Random isotopes in a harmonic chain of linked triangles: the zero-point energy

Atoms of mass 1 on the infinite chain of linked triangles (each triangle has a base AA and a tip B, and a link joins each base to the next) have one displacement x each. An A site (2/3 of all) has 1 tip bond, 1 base bond and 1 link bond, and a B site has 2 tip bonds. A bond costs ½K(x_i − x_j)², with K = 2 (tip), 2 (base) and 1 (link), and each site has a tether x². Independently, with probability 2/3, each atom has its mass multiplied by 1/2.
Bound the quantum ground-state energy per atom, e, with ħ = 1.

Bounds and ranges, including those in percent, are rounded outwards (lower ends down, upper ends up). Gaps and other percentages come from the printed bounds.

Let ξ = 1 or 2 be the factor on an atom's inverse mass, so that ξ_k = ⟨ξᵏ⟩ = 5/3, 3, 17/3, 11. With D the force-constant matrix in mass-weighted coordinates, e = ½ tr √D per atom. This is 1.249168 to 1.249169 if every ξ = 1, and 1.766590 to 1.766591 if every ξ = 2. It is jointly concave in the ξ's and, as a trace norm, jointly convex in their square roots. By Jensen's inequality, the uniform crystal with ξ = 5/3 gives e ≤ 1.6127, and that with ξ = 1.628 ≤ ⟨√ξ⟩² gives e ≥ 1.5938. The latter is also the energy of two pure domains, up to rounding.

At most μ₀ = 1 mode per atom can have ω > 0. The moments μ_k = tr Dᵏ per atom are sums over closed walks on the atoms. Staying has the weight 7/m on A and 6/m on B, and stepping along a bond −K/m. Using one atom j times brings a factor ξ_j:
μ₁ = (20/3)ξ₁ = 100/9
μ₂ = (134/3)ξ₂ + (26/3)ξ₁² = 4268/27
μ₃ = (902/3)ξ₃ + 174ξ₁ξ₂ − 16ξ₁³ = 67492/27
μ₄ = (6098/3)ξ₄ + 1560ξ₁ξ₃ + (2422/3)ξ₂² − (1024/3)ξ₁²ξ₂ = 373628/9

Now 2e sums ω over the modes, and μ_k sums ω²ᵏ. By Hölder's inequality, e ≤ ½√(μ₀μ₁) ≤ 1.6667 and e ≥ ½√(μ₁³/μ₂) ≥ 1.4729. Polynomials that are nonnegative for ω ≥ 0 and have no odd power beyond ω, summed over the modes, do better:
(ω − 2)²(ω − 4)²(ω² + 12ω + 44) = ω⁶ − 48ω⁴ + 1200ω² − 3456ω + 2816 ≥ 0, so 6912e ≤ 2816μ₀ + 1200μ₁ − 48μ₂ + μ₃, or e ≤ 1.6004.
ω(ω − 3)²(ω − 4)²(61ω³ + 854ω² + 4309ω + 8232) = 61ω⁸ − 3194ω⁶ + 64621ω⁴ − 762480ω² + 1185408ω ≥ 0, so 2370816e ≥ 762480μ₁ − 64621μ₂ + 3194μ₃ − 61μ₄, or e ≥ 1.5643.

Such polynomials with n double roots need the moments up to μ_2n, and the best roots are Gauss nodes. The moments are exact, from an expansion in the fluctuations of ξ with the listed number of terms.
n | μ_2n/μ_(2n−1) | terms | e ≥ | e ≤ | gap/upper bound | seconds from n − 1 to n
2 | 16.6 | 250 | 1.5705 | 1.5995 | 1.8% | 0.002
3 | 17.4 | 854 | 1.5906 | 1.5954 | 0.30% | 0.002
4 | 17.8 | 2526 | 1.59394 | 1.59494 | 0.063% | 0.004
5 | 18.1 | 6980 | 1.594647 | 1.594860 | 0.013% | 0.009
6 | 18.3 | 18412 | 1.594801 | 1.594848 | 0.0029% | 0.02
7 | 18.5 | 46920 | 1.594835 | 1.594846 | 0.00069% | 0.06
In all, 1.594835 ≤ e ≤ 1.594846.

The random mixture lies 0.045% to 0.046% above two pure domains, so zero-point motion strictly favours demixing. At other probabilities, with n = 10:
probability | μ₁ | μ₂ | e ≥ | e ≤ | excess over domains
0.1 | 22/3 | 10283/150 | 1.301199 | 1.301200 | 0.022% to 0.023%
0.25 | 25/3 | 2201/24 | 1.379129 | 1.379130 | 0.043% to 0.044%
0.5 | 10 | 787/6 | 1.508693 | 1.508694 | 0.053% to 0.055%
0.75 | 35/3 | 4121/24 | 1.637851 | 1.637852 | 0.037% to 0.038%
0.9 | 38/3 | 29483/150 | 1.715145 | 1.715146 | 0.017% to 0.018%